CH₃ torsion in methylcyclohexane: the A–E splitting

The CH₃ group of methylcyclohexane (SMILES CC1CCCCC1), in one puckered conformation, turns about its C–C bond. In cm⁻¹, on 2π-periodic functions,

H = −5.42 d²/dφ² + V, V = 1159(1 − cos 3φ)/2 + 6(1 − cos 6φ)/2.

V was fitted to MP2/def2-TZVP energies along a relaxed scan, and F = 5.42 comes from the reduced moment of inertia; the rounded numbers define H.

H mixes the waves exp(imφ) only within a class of m modulo 3. Let E_A and E_E be the lowest levels for m ≡ 0 and m ≡ 1, and bound δ = E_E − E_A. All claims are about this model, not about experiment.

Bounds, including derived ones, are rounded outwards (lower ones down, upper ones up). Widths, ratios and the difference of two Ritz values come from the printed numbers.

With c = cos 3φ, V = 585.5 − 579.5c − 6c² ≥ 0. The positive function exp(bc) has local energy Hψ/ψ = V + 48.78(bc − b²(1 − c²)). At b = 2.33 that is 320.6783 − 465.8426c + 258.8217c², least at c = 0.900, so by Barta's inequality both levels are at least 111.06.

In plane waves the diagonal is 5.42m² + 582.5, and m is coupled to m ± 3 by −289.75 and to m ± 6 by −1.5. For E_E keep the 5 waves m = −5, −2, 1, 4, 7, whose diagonal entries are 718, 604.18, 587.92, 669.22, 848.08. The lowest eigenvector of this block is about (0.275, 0.555, 0.629, 0.435, 0.177), and gives E_E ≤ 130.8.

Since V ≥ 0 and E_E ≤ 130.8, on the omitted waves H − E_E is at least the diagonal matrix 5.42m² − 130.8, which is 216.08 at m = −8, 411.2 at m = 10, 525.02 at m = −11 and 785.18 at m = 13, and larger beyond. Eliminating them (a Schur complement) therefore takes at most Σₘ H_am H_mb/(5.42m² − 130.8) from the block, as a matrix in a and b. The corners lose 289.75²/216.08 + 1.5²/525.02 = 388.54 at m = −5 and 289.75²/411.2 + 1.5²/785.18 = 204.17 at m = 7; the off-diagonal entries beside them lose 2.01 and 1.06, and the diagonal loses 0.0104 at m = −2 and 0.00547 at m = 4. With 54.1 subtracted from its diagonal, the lowered block has the positive pivots 275.4, 240.9, 181.5, 146.8, 4.0. So E_E ≥ 54.1.

Keeping more waves of least |m| in each class gives (fewer than 3 do not bound δ, and are left out):

waves | E_A | E_E | δ | width/final δ | time
3 | ≤ 195.7 | ≤ 200.0 | no bound | – | 4 ms
5 | [86.8, 128.7] | [54.1, 130.8] | [−75, 44] | 1.5×10⁷ | 20 ms
7 | [115.7, 117.9] | [115.0, 118.3] | [−2.9, 2.6] | 700000 | 30 ms
9 | [116.775, 116.852] | [116.75, 116.89] | [−0.11, 0.12] | 29000 | 50 ms
11 | [116.8010, 116.8028] | [116.8005, 116.8040] | [−0.0023, 0.0030] | 680 | 70 ms
13 | [116.801490, 116.801514] | [116.801491, 116.801545] | [−2.3×10⁻⁵, 5.5×10⁻⁵] | 10 | 100 ms
15 | [116.80149510, 116.80149531] | [116.80150285, 116.80150339] | [7.54×10⁻⁶, 8.29×10⁻⁶] | 0.096 | 100 ms
17 | [116.8014951367, 116.8014951379] | [116.8015029450, 116.8015029486] | [7.8071×10⁻⁶, 7.8119×10⁻⁶] | 0.00061 | 200 ms
19 | [116.801495136877, 116.801495136882] | [116.801502945575, 116.801502945592] | [7.808693×10⁻⁶, 7.808715×10⁻⁶] | 2.8×10⁻⁶ | 200 ms

With 3 waves the omitted floor, 195.12 at |m| = 6, is not above the rounded upper bound 195.7, so E_A has no Schur bound. Barta's bound misses E_A by 5.7, or 730000 times δ, and the Schur bound overtakes it with 7 waves. The two levels' brackets separate with 15 waves. The difference of two Ritz values is no bound: with 13 waves it is 3.1×10⁻⁵. For methylcyclohexane the splitting is 234.09 to 234.10 kHz, 1.44×10⁻⁶ of the free rotor's value 5.42 cm⁻¹.

Changing one thing at a time:

change | waves | E_A | δ | lower end/7.808693×10⁻⁶
CD₃ (F = 2.78) | 25 | [84.335, 84.336] | [2.879×10⁻⁹, 2.880×10⁻⁹] | 0.000369
CT₃ (F = 1.9) | 29 | [69.966, 69.967] | [8.587×10⁻¹², 8.588×10⁻¹²] | 1.10×10⁻⁶
cos 6φ term dropped | 19 | [115.75, 115.76] | [8.16517×10⁻⁶, 8.16520×10⁻⁶] | 1.05
coefficient 1159 lowered to 990 | 17 | [107.85, 107.86] | [3.021×10⁻⁵, 3.022×10⁻⁵] | 3.87
coefficient 1159 raised to 1300 | 19 | [123.78, 123.79] | [2.700×10⁻⁶, 2.702×10⁻⁶] | 0.346

Without the term in cos 6φ H is Mathieu's operator with q = 1159/48.78 ≈ 23.7597. The deep-well formula 292.68·√(2/π)·q^(3/4)·exp(−4√q) gives 8.561×10⁻⁶, which is 1.05 times the certified 8.16517×10⁻⁶.

Gaps and ratios use the printed bounds unless stated. Intermediate decimals and uncertified values are each rounded from full precision. The final splitting is the row with 19 waves.